Bounds on ground-state correlations in the Kondo–Heisenberg model on the two-leg ladder at n = 1

Spin-½ electrons move on an infinite one-dimensional lattice with sites A and B in each cell. Each site i also has a localized spin ½, labelled i′. Each cell's bonds, with the far end's cell offset in brackets, are of two types:
  α (legs): A–A(1), B–B(1)
  β (rungs): A–B
Each site has three bonds.

  H = Σ_bonds [−t T_ij + J′ S_i′·S_j′] + Σ_sites J_K S_i·S_i′,

with T_ij = Σ_σ (c†_iσ c_jσ + h.c.), q_i = n_i − 1 and S_i the spin at i. Here t = 1, J′ = 1 and J_K = −8. There is n = 1 electron per site, and e is the ground-state energy per site. What can be proved about ⟨S(A0)·S(A0′)⟩ and ⟨T(A0,B0)⟩ and about other local means, in any ground state averaged over the translations and point symmetries of H? Sites are named by position, so B1 is site B of cell 1.

Bounds and proved ranges are rounded outwards (lower ends down, upper ends up). Percentages and ratios come from the printed numbers.

Averaging also over spin rotations and the particle–hole symmetry changes none of the means bounded here. The state's expectation values (moments) have the given density, and obey four more kinds of constraint. Minimizing and maximizing a mean over all symmetric moments that do so is a semidefinite program, whose dual certifies the range.

Positivity: ⟨O†O⟩ ≥ 0 for every O on one bond, and for all linear combinations of the following. Operators are taken from windows: those of radius 0 to 2, counted in bonds, around the sites A0 B0 A1 hold 3, 7 and 11 sites. The largest supplies c_i; {b_i, S_i′ c_i}. That of radius 1 supplies S_i; {n_i, n_i², S_i S_i′}; c_i c_i; c†_i c_j; c_i c_j; q_i c_j; S_i c_j; c†_i c_j c_j; q_i c_l. Here a pair i, j is a bond; l is two bonds from i; b_iσ = (2n_i,−σ − 1)c_iσ. Adjoints and all spin components are included, and an index may be primed. These involve 691 moments and give e ≥ −3.423.

Energy: a ground state lies below every trial state. Uncorrelated sites, filled at random so as to minimize just the on-site terms, have energy −2. A Fermi sea among frozen local spins (hardly any net spin) gives e ≤ −2.958. Matrix-product states of bond dimension 16, 40 and 100 give e ≤ −3.033, −3.098 and −3.112. So the moments' energy is held below −3.112.

Stationarity: ⟨[H, O]⟩ = 0 for every number-conserving O. A search among O of low degree gave ten independent equations with no new moments, raising the bound to −3.418.

Stability: the state is a ground state of H − μN for some chemical potential μ, so ⟨O†[H − μN, O]⟩ ≥ 0. This is imposed for linear combinations of one-site operators from the window of radius 1. Particle–hole symmetry allows μ = 0, so they may add or remove particles. Stability raises the bound on e to −3.414. For Hermitian O it is the sum rule ⟨[O, [H, O]]⟩ ≥ 0:
  O = q(A0) gives ⟨T(A0,B0)⟩ + 2⟨T(A0,A1)⟩ ≥ 0;
  O = Sᶻ(A0) gives (16/3)⟨S(A0)·S(A0′)⟩ + 0.25⟨T(A0,B0)⟩ + 0.5⟨T(A0,A1)⟩ ≥ 0.

The table has the proved ranges as constraints are added, and then as some are weakened again.
constraints | ⟨S(A0)·S(A0′)⟩ | ⟨T(A0,B0)⟩ | seconds
single bonds and energy | −0.112 to 0.249 | −1.713 to 2.000 | 0.1
positivity and energy | 0.083 to 0.236 | −0.245 to 1.569 | 3
+ stationarity | 0.112 to 0.220 | −0.094 to 1.301 | 3
+ stability | 0.125 to 0.220 | −0.072 to 1.239 | 4
all four, with the mean-field ceiling −2.958 | 0.119 to 0.227 | −0.180 to 1.313 | 4
no energy ceiling | 0.116 to 0.242 | −0.236 to 1.336 | 5
no energy ceiling and no stability | −0.739 to 0.250 | −1.813 to 1.810 | 2
For ⟨S(A0)·S(A0′)⟩, stationarity narrows the range by 29%, and stability then narrows it by 12%. With no ceiling it is 1.3 times as wide, and there stability cuts 87% of the range. For ⟨T(A0,B0)⟩, stationarity narrows the range by 23%, and stability then narrows it by 6.0%. With no ceiling it is 1.2 times as wide, and there stability cuts 57% of the range.

With all constraints, and P_ij = c†_i↑ c†_i↓ c_j↓ c_j↑ + h.c., the proved ranges are these, beside uncertified values.
mean | bonds apart | proved range | best trial state | mean field
⟨q(A0)²⟩ | 0 | 0.114 to 0.454 | 0.184 | 0.173
⟨T(A0,B0)⟩ | 1 | −0.072 to 1.239 | 0.621 | 0.603
⟨T(A0,A1)⟩ | 1 | 0.262 to 1.104 | 0.701 | 0.663
⟨S(A0)·S(A0′)⟩ | 0 | 0.125 to 0.220 | 0.200 | 0.202
⟨S(A0′)·S(B0′)⟩ | 1 | −0.660 to 0.102 | −0.345 | −0.250
⟨S(A0′)·S(A1′)⟩ | 1 | −0.615 to −0.193 | −0.327 | −0.250
⟨S(A0)·S(B0)⟩ | 1 | −0.480 to 0.115 | −0.226 | −0.198
⟨S(A0)·S(A1)⟩ | 1 | −0.372 to 0.012 | −0.229 | −0.205
⟨S(A0′)·S(A2′)⟩ | 2 | −0.442 to 0.250 | 0.194 | 0.250
⟨S(A0)·S(B1)⟩ | 2 | −0.262 to 0.250 | 0.147 | 0.165
⟨S(A0)·S(A2)⟩ | 2 | −0.350 to 0.250 | 0.128 | 0.164
⟨q(A0) q(B0)⟩ | 1 | −0.276 to 0.200 | −0.046 | −0.046
⟨q(A0) q(A1)⟩ | 1 | −0.269 to 0.127 | −0.058 | −0.055
⟨q(A0) q(B1)⟩ | 2 | −0.221 to 0.219 | −0.006 | −0.005
⟨P(A0,A1)⟩ | 1 | −0.105 to 0.222 | 0.058 | 0.055
⟨P(A0,B0)⟩ | 1 | −0.188 to 0.254 | 0.046 | 0.046

The sign of the spin correlation is antiferromagnetic for ⟨S(A0′)·S(A1′)⟩, and ferromagnetic for ⟨S(A0)·S(A0′)⟩, and left open for ⟨S(A0′)·S(B0′)⟩, ⟨S(A0)·S(B0)⟩, ⟨S(A0)·S(A1)⟩, ⟨S(A0′)·S(A2′)⟩, ⟨S(A0)·S(B1)⟩ and ⟨S(A0)·S(A2)⟩. The ranges exclude none of the mean-field values. The energy itself is known to 27% of the 1.112 gained over the uncorrelated sites: −3.414 ≤ e ≤ −3.112.